Stacking of close-packed layers, with V₂, V₃, V₄, V₅ and V₆

An infinite stack of close-packed layers has each layer in position A, B or C, unlike the one below. Let δₖ be 1 if layers i − k and i have the same position, and 0 otherwise. The energy is the sum over i of w = V₂δ₂ + V₃δ₃ + V₄δ₄ + V₅δ₅ + V₆δ₆. Bound the least energy per layer, E₀, over all sequences, for (V₂, V₃, V₄, V₅, V₆) = (2, −1, −2, −1, 2), (−2, 2, 2, 2, 1) and (6, 4, 5, −4, 4).

Call a layer h if its two neighbours have the same position, and c otherwise. Then δ₂ = 1 after h, δ₃ = 1 after cc, δ₄ = 1 after chc, hch or hhh, δ₅ = 1 after ccch, cchh, chhc, hccc or hhcc and δ₆ = 1 after ccccc, cchcc, chcch, chchh, chhhc, hcchc, hchch, hchhh, hhchc, hhhch or hhhhh. A sequence is a walk v → v′ on 16 states, the last four symbols, and w(x) is the cost of appending x. For any function u, u(v′) − u(v) telescopes, so E₀ ≥ min [w + u(v′) − u(v)] over all steps. Any cycle's mean cost is an upper bound, and the best u reaches the minimum mean cycle.

For (2, −1, −2, −1, 2), no step is cheaper than appending c to ccch, so E₀ ≥ −2.

v | w(c) | w(h)
cccc | 1 | 1
ccch | −2 | 1
cchc | 1 | 0
cchh | −1 | 0
chcc | −2 | 4
chch | −2 | 4
chhc | −2 | 0
chhh | 2 | 0
hccc | −1 | 1
hcch | 0 | 1
hchc | −1 | 2
hchh | −1 | 2
hhcc | −2 | 2
hhch | 0 | 2
hhhc | −2 | 2
hhhh | 0 | 2

Write the state as abde, with c = +1 and h = −1. A linear program finds the best polynomial u of each degree.
Karp's algorithm finds the cycle (ccchch) = 18R, which gives E₀ ≤ −1. Gaps are relative to the full range of the energy per layer, from the minimum to the maximum mean cycle, 3.
Degree 1, 4 coefficients: u = (b + d + 2e)/3 gives E₀ ≥ −4/3, a gap of 11%.
Degree 2, 10 coefficients: u = (b + 2d + 3e + be)/4 gives E₀ ≥ −1. Then no excess Δ = w + u(v′) − u(v) + 1 is negative:

v | u | Δ(c) | Δ(h)
cccc | 7/4 | 2 | 0
ccch | −1/4 | 0 | 1
cchc | 3/4 | 2 | 0
cchh | −5/4 | 1 | 1
chcc | 3/4 | 0 | 4
chch | −1/4 | 0 | 4
chhc | −1/4 | 0 | 1
chhh | −5/4 | 4 | 1
hccc | 7/4 | 0 | 0
hcch | −1/4 | 2 | 1
hchc | 3/4 | 0 | 2
hchh | −5/4 | 1 | 3
hhcc | 3/4 | 0 | 2
hhch | −1/4 | 2 | 2
hhhc | −1/4 | 0 | 3
hhhh | −5/4 | 2 | 3

Δ vanishes along chch → hchc → chcc → hccc → ccch → cchc → chch, which repeats (ccchch), the polytype 18R with layers ABCABACABCACBCABCB, so E₀ = (2V₂ + 2V₃ + 3V₄ + 2V₅)/6 = −1. Other cycles, such as (cccchch) = 7H, have no excess either. In all, 8 steps on 7 states lie on such cycles. The largest eigenvalue of their adjacency matrix is the root 1.1128 of x⁷ − x − 1, whose logarithm, 0.107, is the residual entropy per layer. Now vary V₃ alone. As E₀ is concave, certificates at the crossings and limits (not shown) prove the whole table.

a ground state | E₀ | range
(c) = 3C | 2 + V₃ | V₃ ≤ −5
(cccch) = 10H | 3V₃/5 | −5 ≤ V₃ ≤ −10/3
(cccchch) = 7H | (3V₃ − 4)/7 | −10/3 ≤ V₃ ≤ −1
(ccchch) = 18R | (V₃ − 2)/3 | −1 ≤ V₃ ≤ 2
(ch) = 4H | 0 | V₃ ≥ 2

For (−2, 2, 2, 2, 1), no step is cheaper than appending h to hhcc, so E₀ ≥ −2.

v | w(c) | w(h)
cccc | 3 | 0
ccch | 2 | 0
cchc | 3 | 0
cchh | 2 | 0
chcc | 4 | −1
chch | 2 | −1
chhc | 4 | 0
chhh | 1 | 0
hccc | 2 | 0
hcch | 3 | 0
hchc | 2 | 1
hchh | 2 | 1
hhcc | 4 | −2
hhch | 3 | −2
hhhc | 4 | 1
hhhh | 0 | 1

Karp's algorithm finds the cycle (chh) = 9R, which gives E₀ ≤ 0. Gaps are relative to the full range, 3.
Degree 1, 4 coefficients: u = (b − d − e)/3 gives E₀ ≥ −2/3, a gap of 22%.
Degree 2, 10 coefficients: u = (−2a − b − 3d − 4e − ab − ae − 2be − de)/4 gives E₀ ≥ 0. Then no excess Δ = w + u(v′) − u(v) is negative:

v | u | Δ(c) | Δ(h)
cccc | −15/4 | 3 | 4
ccch | 1/4 | 0 | 1
cchc | −7/4 | 3 | 2
cchh | 5/4 | 1 | 0
chcc | −7/4 | 4 | 2
chch | 1/4 | 2 | 1
chhc | 1/4 | 3 | 0
chhh | 5/4 | 1 | 0
hccc | −7/4 | 0 | 2
hcch | 5/4 | 0 | 0
hchc | 1/4 | 0 | 1
hchh | 9/4 | 0 | 0
hhcc | −3/4 | 3 | 0
hhch | 1/4 | 3 | 0
hhhc | 5/4 | 2 | 0
hhhh | 5/4 | 0 | 1

Δ vanishes along hchh → chhc → hhch → hchh, which repeats (chh), the polytype 9R with layers ABCBCACAB, so E₀ = (2V₂ + V₄ + V₅)/3 = 0. Other cycles, such as (chhhh) = 15R, have no excess either. In all, 7 steps on 6 states lie on such cycles. The largest eigenvalue of their adjacency matrix is the root 1.1939 of x⁵ − x² − 1, whose logarithm, 0.177, is the residual entropy per layer. Now vary V₅ alone.

a ground state | E₀ | range
(ccchh) = 5H | V₅ | V₅ ≤ −2
(cchh) = 12R | (3V₅ − 2)/4 | −2 ≤ V₅ ≤ −2/5
(chh) = 9R | (V₅ − 2)/3 | −2/5 ≤ V₅ ≤ 2
(chhhh) = 15R | 0 | V₅ ≥ 2

For (6, 4, 5, −4, 4), no step is cheaper than appending c to cchh, so E₀ ≥ −4.

v | w(c) | w(h)
cccc | 8 | 2
ccch | 5 | 2
cchc | 8 | 11
cchh | −4 | 11
chcc | 0 | 10
chch | 5 | 10
chhc | 0 | 11
chhh | 4 | 11
hccc | 4 | 2
hcch | 9 | 2
hchc | 4 | 15
hchh | −4 | 15
hhcc | 0 | 6
hhch | 9 | 6
hhhc | 0 | 15
hhhh | 0 | 15

Karp's algorithm finds the cycle (ccchh) = 5H, which gives E₀ ≤ 0. Gaps are relative to the full range, 15.
Degree 1, 4 coefficients: u = (4e − b)/3 gives E₀ ≥ −2/3, a gap of 4.4%.
Degree 2, 10 coefficients: u = (d + 2e + bd − b)/2 gives E₀ ≥ 0. Then no excess Δ = w + u(v′) − u(v) is negative:

v | u | Δ(c) | Δ(h)
cccc | 3/2 | 8 | 0
ccch | −1/2 | 5 | 0
cchc | −1/2 | 10 | 11
cchh | −5/2 | 0 | 13
chcc | 3/2 | 0 | 8
chch | −1/2 | 5 | 8
chhc | 3/2 | 0 | 9
chhh | −1/2 | 6 | 11
hccc | 3/2 | 4 | 0
hcch | −1/2 | 9 | 0
hchc | −1/2 | 6 | 15
hchh | −5/2 | 0 | 17
hhcc | 3/2 | 0 | 4
hhch | −1/2 | 9 | 4
hhhc | 3/2 | 0 | 13
hhhh | −1/2 | 2 | 15

Δ vanishes along cchh → chhc → hhcc → hccc → ccch → cchh, which repeats (ccchh), the polytype 5H with layers ABCAB, so E₀ = (2V₂ + 2V₃ + 5V₅)/5 = 0. No other cycle ties. A cheapest fault, …(ccchh) cchh (ccchh)…, pays 4 on hhcc → hcch. Now vary V₃ alone.

a ground state | E₀ | range
(c) = 3C | 4 + V₃ | V₃ ≤ −32/3
(cccchh) = 18R | (3V₃ − 8)/6 | −32/3 ≤ V₃ ≤ −8/3
(ccchh) = 5H | (2V₃ − 8)/5 | −8/3 ≤ V₃ ≤ 32/3
(cchh) = 12R | V₃/4 | 32/3 ≤ V₃ ≤ 52/3
(chh) = 9R | 13/3 | V₃ ≥ 52/3